The mixture A₂B in a three-dimensional trap, with Gaussian forces

Two bosons A of mass 6 and one particle B of mass 1 move in ℝ³, each with p²/2m + ½mx² (ħ = ω = 1). A pair at distance r has V = 2 exp(−r²/4) for AA and V = −4 exp(−r²/4) for AB. E is the ground-state energy.

Bounds, including those on the pairs' levels, are rounded outwards (lower ones down, upper ones up). The gap and percentages come from the printed numbers.

The total mass is 12 + 1 = 13. Post's identity makes H − 3/2 a sum of pair terms ½wp² + ½kr² + V, with k = mm′/13 and w = (m + m′)²/(13mm′). Bazley's projection certifies their levels.
pair | number | k | w | √(wk) | first order | level ≥
AA | 1 | 36/13 | 4/13 | 0.92308 | 1.3846 + 1.7737 | 3.1410
AB | 2 | 6/13 | 49/78 | 0.53846 | 0.8077 − 2.7248 | −2.2530
So E ≥ 1.5 + 3.1410 − 2 × 2.2530 = 0.1350.

The internal kinetic energy of A₂ can be reshared, since any normalized mix of pᵢ − P/N, pⱼ − P′/N′ and two species' relative momentum is conjugate to r, with P and P′ their total momenta. A share s from N bosons of total mass M gives like pairs w = 4s/M, and n unlike pairs √w = Σ√(s(N − 1)²/Mn) + √((M + M′)²/13MM′n). A gives 0.68 (was 12/13) to AA and 0.32 (was 1/13) to AB (0.17 s to optimize).
pair | w, rounded down | √(wk) | first order | level ≥
AA | 0.68 × 1/3 ≥ 0.22666 | 0.79226 | 1.1884 + 1.8031 | 2.9756
AB | [√(0.32 × 1/24) + √(13/24)]² ≥ 0.72496 | 0.57844 | 0.8677 − 2.6577 | −2.1326
Now E ≥ 1.5 + 2.9756 − 2 × 2.1326 = 0.2104.

From above take exp(−½Σar²), with a = 2.5 for AA and 0.92 for AB. A pair has ⟨r²⟩ = (3/2)R and ⟨exp(−r²/4)⟩ = (1 + R/4)^(−3/2), where R is its resistance in a network of conductances a. Modes within A have stiffness 2 × 2.5 + 1 × 0.92 = 5.92. Energies are rounded up.
pair | R | (3/4)a(1/m + 1/m′) | (3/4)kR | ⟨V⟩ | all such pairs
AA | 2/5.92 ≈ 0.33784 | 0.62500 | 0.70167 | 1.77097 | 3.09764
AB | (1/2)/5.92 + 1/1.840 ≈ 0.62794 | 0.80500 | 0.21737 | −3.21416 | −4.38358
With the centre of mass, E ≤ 0.2141.

So 0.2104 ≤ E ≤ 0.2141. The gap 0.0037 is 0.045% of the trial state's Σ|⟨V⟩| = 8.20, and resharing closed 95% of Post's. Gaussians of the unrounded widths overshoot the reshared levels by totals of 0.0002 for AA and 0.0034 for AB, leaving 0.0001 for the trial state's extra kinetic energy and rounding. Attraction wins, as E is below the free 4.5. Without the trap this state has internal energy −2.422 or less, so some of the atoms bind by themselves.

Changing only AB gives:
V for AB | A's share to AB | Post | reshared | upper
4 exp(−r²/4) | 0.031 | 10.075 | 10.082 | 10.468
−2 exp(−r²/4) | 0.22 | 3.323 | 3.352 | 3.355
−8 exp(−r²/4) | 0.47 | −6.602 | −6.415 | −6.409